Three to six bosons of nucleon mass with a Morse force: energy bounds

N bosons of nucleon mass move in the three-dimensional continuum at zero total momentum, with H = Σpᵢ²/2m + Σv(rᵢⱼ) and
v(r) = 2000 exp(−5r) − 817 exp(−2.5r).
Energies are in MeV and lengths in fm, with ħ²/m = 41.47. N = 3 and 4 model the triton and ⁴He, whose spin and isospin allow a symmetric function of space; N = 5 and 6 are not nuclei. Bound the ground-state energy E for N = 3 to 6, and decide which clusters are stable.

Bounds and ranges are rounded outwards (lower ends down, upper ends up), with pair levels rounded down, and ⟨h⟩ and its terms up. Percentages come from the printed numbers, and those after ≤ are rounded up.

Pair bounds. E is at least the number of pairs times the lowest level of h = −a∇² + v. Dropping each pair's overall motion gives a = 41.47/(N − 1); the Hall–Post identity Σ(pᵢ − pⱼ)² = NΣpᵢ² − (Σpᵢ)² drops nothing and gives a = 82.94/N. From above, exp(−Σrᵢⱼ²/2Ns) gives each pair ⟨h⟩ = 3a/4s + ⟨v⟩. Percentages are gaps to the best upper bound, relative to its size.

N = 3. With a = 20.735, E ≥ 3 × (−11.17) = −33.51 (127%); with a ≈ 27.65, E ≥ 3 × (−5.70) = −17.10 (16%, 0.02 s). At s = 1.09, E ≤ 3 × (19.03 − 22.17) = −9.42; a function of Σrᵢⱼ² reaches −12.80.

N = 4. With a ≈ 13.82, E ≥ 6 × (−19.78) = −118.68 (96%); with a = 20.735, E ≥ 6 × (−11.17) = −67.02 (11%, 0.02 s). At s = 0.766, E ≤ 6 × (20.31 − 29.19) = −53.28; a function of Σrᵢⱼ² reaches −55.68.

N = 5. With a ≈ 10.37, E ≥ 10 × (−26.0) = −260.0 (80%); with a = 16.588, E ≥ 10 × (−15.9) = −159.0 (10%, 0.02 s). At s = 0.633, E ≤ 10 × (19.66 − 33.01) = −133.50; a function of Σrᵢⱼ² reaches −135.21.

N = 6. With a = 8.294, E ≥ 15 × (−30.6) = −459.0 (70%); with a ≈ 13.82, E ≥ 15 × (−19.8) = −297.0 (10%, 0.02 s). At s = 0.56, E ≤ 15 × (18.52 − 35.36) = −252.60; a function of Σrᵢⱼ² reaches −253.85.

Upper bounds from sums of K Gaussians exp(−Σcᵢⱼrᵢⱼ²), symmetrized as needed:
system | K | E ≤ | gap to the best lower bound | time
N = 3 | 1 | −9.46 | 52% | 0.02 s
N = 3 | 4 | −14.68 | 16% | 0.2 s
N = 3 | 12 | −14.76 | 16% | 0.7 s
N = 3 | 32 | −14.76 | 16% | 5.7 s
N = 4 | 1 | −53.33 | 23% | 0.02 s
N = 4 | 4 | −60.48 | 11% | 0.7 s
N = 4 | 10 | −60.60 | 11% | 3.6 s
N = 4 | 24 | −60.61 | 11% | 25 s
N = 5 | 1 | −133.6 | 18% | 0.07 s
N = 5 | 2 | −143.2 | 11% | 1.4 s
N = 5 | 6 | −144.5 | 10% | 11 s
N = 5 | 14 | −144.6 | 10% | 72 s
N = 6 | 1 | −252.7 | 16% | 0.5 s
N = 6 | 2 | −268.3 | 11% | 15 s
N = 6 | 4 | −269.2 | 10% | 69 s
N = 6 | 7 | −269.6 | 10% | 207 s
Temple's inequality is not used, as it needs ⟨H²⟩, which for this potential and these states was not available in closed form.

Uncertified moments, in h's lowest level / in the last trial state:
N | ⟨T⟩ | rms r | R: probability of r < R
3 | 51.57 / 52.68 | 2.252 / 2.086 | 0.76: 0.098 / 0.094; 1.6: 0.484 / 0.484; 4.2: 0.950 / 0.972
4 | 122.4 / 122.1 | 1.661 / 1.578 | 0.66: 0.098 / 0.097; 1.3: 0.495 / 0.482; 2.9: 0.946 / 0.969
5 | 213.9 / 205.2 | 1.419 / 1.389 | 0.62: 0.101 / 0.103; 1.2: 0.526 / 0.501; 2.4: 0.946 / 0.962
6 | 323.3 / 298.0 | 1.284 / 1.286 | 0.59: 0.100 / 0.105; 1.1: 0.516 / 0.481; 2.2: 0.954 / 0.963
Dividing ⟨h⟩'s excess by h's even-parity gap bounds the chance that a pair is outside that level: (−4.920 + 5.70)/5.70 ≤ 14% for N = 3, (−10.101 + 11.17)/11.17 ≤ 9.6% for N = 4, (−14.46 + 15.9)/15.9 ≤ 9.1% for N = 5 and (−17.97 + 19.8)/19.8 ≤ 9.3% for N = 6.

Results. Two particles have energy in [−0.55291, −0.55290] MeV. For N = 3, −17.10 ≤ E ≤ −14.76: it is 14.2 to 16.6 MeV below its lowest break-up threshold. For N = 4, −67.02 ≤ E ≤ −60.61: it is 43.5 to 52.3 MeV below its lowest break-up threshold. For N = 5, −159.0 ≤ E ≤ −144.6: it is 77 to 99 MeV below its lowest break-up threshold. For N = 6, −297.0 ≤ E ≤ −269.6: it is 110 to 153 MeV below its lowest break-up threshold.